Weighted clusters for the spin-1/2 J–Q model on the frustrated bilayer dice lattice, J = (1, 0.5, 0.2, 1), Q = 1

Spins 1/2 sit on the infinite frustrated bilayer dice lattice. Its 2D cell has six sites (A1, A2, B1 to B4), and B1(−1,0) is B1 shifted by (−1,0) cells. Each cell's 27 bonds form four symmetry classes:
class 1, J₁ = 1: A1–B1, A1–B1(−1,0), A1–B1(−1,1), A1–B2, A1–B2(−1,0), A1–B2(0,−1), A2–B3, A2–B3(−1,0), A2–B3(0,−1), A2–B4, A2–B4(−1,0), A2–B4(−1,1) (in a layer, making separate nets)
class 2, J₂ = 0.5: B1–B4, B2–B3 (rungs, making dimers)
class 3, J₃ = 0.2: A1–A2 (rungs, making dimers)
class 4, J₄ = 1: A1–B3, A1–B3(−1,0), A1–B3(0,−1), A1–B4, A1–B4(−1,0), A1–B4(−1,1), A2–B1, A2–B1(−1,0), A2–B1(−1,1), A2–B2, A2–B2(−1,0), A2–B2(0,−1) (diagonals between the layers, making separate nets)
H = Σ J Sᵢ·Sⱼ − Q Σ R counts each bond once, with Q = 1 and ħ = 1. Each cell has a term R on the rings A1–B1(−1,1)–A1(0,1)–B2, A1–B1–A1(1,−1)–B2(0,−1), A1–B1–A1(1,0)–B2, A2–B3(0,−1)–A2(1,−1)–B4, A2–B3–A2(0,1)–B4(−1,1) and A2–B3–A2(1,0)–B4. On a ring 1–2–3–4, R = Π₁₂Π₃₄ + Π₁₄Π₂₃, with the singlet projector Πᵢⱼ = 1/4 − Sᵢ·Sⱼ. Bound the ground-state energy per site, e.

Bounds are rounded outwards (lower ones down, upper ones up). Gaps and percentages come from the printed numbers.

Let c₁, c₂, c₃, c₄ be the means of ⟨S·S⟩ over each class and r that of ⟨R⟩ over the rings. Then e = 2c₁ + (1/6)c₂ + (1/30)c₃ + 2c₄ − r. One bond has S·S = −3/4, 1/4 at total spin 0, 1, with levels −0.75, 0.25 in classes 1 and 4; −0.375, 0.125 in class 2; −0.15, 0.05 in class 3. R lies between 0 and 3/2. Term by term, e ≥ −4 × 0.75 − (1/3) × 0.375 − (1/6) × 0.15 − 1.5 = −4.6500.

Any state bounds e from above. These repeat a unit along the given cell vectors, perhaps with commuting or disjoint gates on top, so that interval arithmetic can evaluate them on the infinite lattice.
optimized unit | repeated by | e ≤
six unentangled spins | (1,0) (0,1) | −1.45 + 10⁻⁶
one 16-site and one 2-site cluster | (1,1) (1,−2) | −1.5896
one 16-site and one 2-site cluster joined by four 4-site gates | (1,1) (1,−2) | −1.6561

For Anderson's cluster bound, spread one cell's total couplings, 12 for c₁, 1 for c₂, 0.2 for c₃, 12 for c₄ and −6 for r, over the matching terms in a cluster, to make an operator W. Averaged over its symmetry copies, ⟨W⟩ = 6e in the ground state, so e ≥ λ/6 for its lowest eigenvalue λ. The weights can be tuned, and other terms added with weights that cancel over equivalent places, since neither changes that average. These are five of 38 clusters tried with tuned weights, each the best trade-off of bound and simplicity in its size range, except IV, picked as a weaker contrast:
I, a square with five of its 24 neighbours: A1, B1, A2(1,0), B2, A1(1,0), B3, B4, B1(0,1), B2(1,−1)
II, a triangle with eight of its 15 neighbours: A1, A2, B3, B2, B4(−1,0), B4, B4(−1,1), B1, B1(−1,1), A2(1,0), A2(0,1)
III, a square with nine of its 24 neighbours: A1, B1, A2(1,0), B2, A1(1,0), B3, B4, B1(0,1), B2(1,−1), A1(0,1), A1(1,−1), B4(0,1), B3(1,−1)
IV, B1 with six of its seven neighbours and six further sites: B1, A1, A1(1,0), A1(1,−1), A2, A2(1,0), A2(1,−1), B2, B2(0,−1), B2(1,−1), B3, B3(0,−1), B3(1,−1)
V, a square with twelve of its 24 neighbours: A1, B1, A2(1,0), B2, A1(1,0), A2, B3, B4, B2(0,−1), B1(−1,1), A1(0,1), A1(1,−1), B3(0,−1), B4(−1,1), A2(0,1), A2(1,−1)

The table has certified lower bounds on e, with the number of free weights in brackets. The gap is from a row's best bound to the best trial state's energy, relative to 1.5311, that state's depth below the infinite-temperature energy −0.125.
cluster | sites | bonds by class | equal weights | tuned weights | added pair terms | added four-site terms | gap | seconds
I | 9 | 8+2+1+8 | −2.5027 | −2.0706 (6) | −2.0556 (9) | −2.0474 (51) | 26% | 0.6
II | 11 | 11+3+1+11 | −2.3158 | −1.9874 (13) | −1.9807 (19) | −1.9671 (158) | 20% | 42
III | 13 | 14+4+1+14 | −2.1792 | −1.9443 (14) | −1.9401 (27) | not run | 19% | 6
IV | 13 | 15+3+3+15 | −2.2096 | −2.1255 (4) | −2.1046 (8) | −2.0932 (138) | 29% | 44
V | 16 | 20+4+4+20 | −2.1599 | −1.9354 (12) | −1.9330 (20) | not run | 18% | 38
On V, tuned weights close 45% of the gap from −2.1599 and added pair terms 0.48%. The 11 sites of II beat the 13 of IV by 0.1261.

Number the sites of V from 1 to 16. Each row's terms share its weight evenly.
for | terms | equal weight | mean in a ground state of that W | tuned weight
c₁ | 1–2, 1–4, 6–7, 6–8 | 2.4 | −0.400 | 7.96
c₁ | 1–9, 1–10, 6–13, 6–14 | 2.4 | −0.261 | 10.26
c₁ | 2–5, 3–7, 3–8, 4–5 | 2.4 | −0.424 | −1.9
c₁ | 2–12, 4–11, 7–15, 8–16 | 2.4 | −0.299 | −1.59
c₁ | 9–12, 10–11, 13–16, 14–15 | 2.4 | −0.578 | −2.73
c₂ | 2–8, 4–7 | 0.5 | 0.178 | −2.86
c₂ | 9–13, 10–14 | 0.5 | 0.188 | 3.86
c₃ | 1–6 | 0.05 | 0.165 | 0.3
c₃ | 3–5 | 0.05 | 0.199 | −0.04
c₃ | 11–15, 12–16 | 0.1 | 0.186 | −0.06
c₄ | 1–7, 1–8, 2–6, 4–6 | 2.4 | −0.176 | 6.3
c₄ | 1–13, 1–14, 6–9, 6–10 | 2.4 | −0.173 | 7.13
c₄ | 2–3, 3–4, 5–7, 5–8 | 2.4 | −0.220 | −0.78
c₄ | 2–16, 4–15, 7–11, 8–12 | 2.4 | −0.190 | −0.69
c₄ | 9–16, 10–15, 11–14, 12–13 | 2.4 | −0.234 | 0.04
r | 1–2–5–4, 6–7–3–8 | −2 | 1.077 | −2.1
r | 1–2–12–9, 1–10–11–4, 6–7–15–14, 6–13–16–8 | −4 | 0.983 | −3.9
Equal weights let c₁ be −0.578 on 9–12 but −0.261 on the equivalent 1–9. Tuning gives these two terms the weights −0.68 and 2.6, and both means become −0.346 in a mixture of the tuned W's lowest states. For total Sᶻ = 0, 1, 2, 3, 4, W's lowest levels are −11.6119, −11.6114, −11.6114, −11.5841, −11.5841, and no other sector goes below the least of them. With these rounded weights, interval Cholesky factorization proves W ≥ −11.6119, so e ≥ −1.9354.

The best lower bound is the table's entry for V with added pair terms, whose certificate isn't printed. So −1.9330 ≤ e ≤ −1.6561, which is 0.2061 to 0.4830 below the unentangled state's −1.45. Diagonalizing 18 sites with periods (1,1) (1,−2) gives an uncertified −1.7574.
uncertified mean | optimum of cluster V | best trial state | difference × coefficient in e
c₁ | −0.3454 | −0.2978 | 0.0952
c₂ | 0.2238 | 0.2376 | 0.0023
c₃ | 0.2148 | 0.2245 | 0.0003
c₄ | −0.2445 | −0.2392 | 0.0106
r | 0.7975 | 0.6293 | 0.1682
The last column adds up to 0.2766, which differs from cluster V's gap of 0.2769 owing to rounding.

Retuning cluster III, without added terms, at other values of Q gives these bounds, beside some of its uncertified means:
Q | e ≥ | r
0.25 | −1.3689 | 0.70
0.5 | −1.5514 | 0.75
0.75 | −1.7440 | 0.79
1.25 | −2.1505 | 0.83
1.5 | −2.3612 | 0.85
2 | −2.7921 | 0.87
Used as a trial state at another Q, the original ground state has energy e + (−r)(Q − 1), which can't be below that row's bound. Since e ≤ −1.6561, Q = 2 gives r ≤ (−2.7921 + 1.6561)/(−1) ≤ 1.136 and Q = 0.25 gives r ≥ (−1.3689 + 1.6561)/0.75 ≥ 0.382.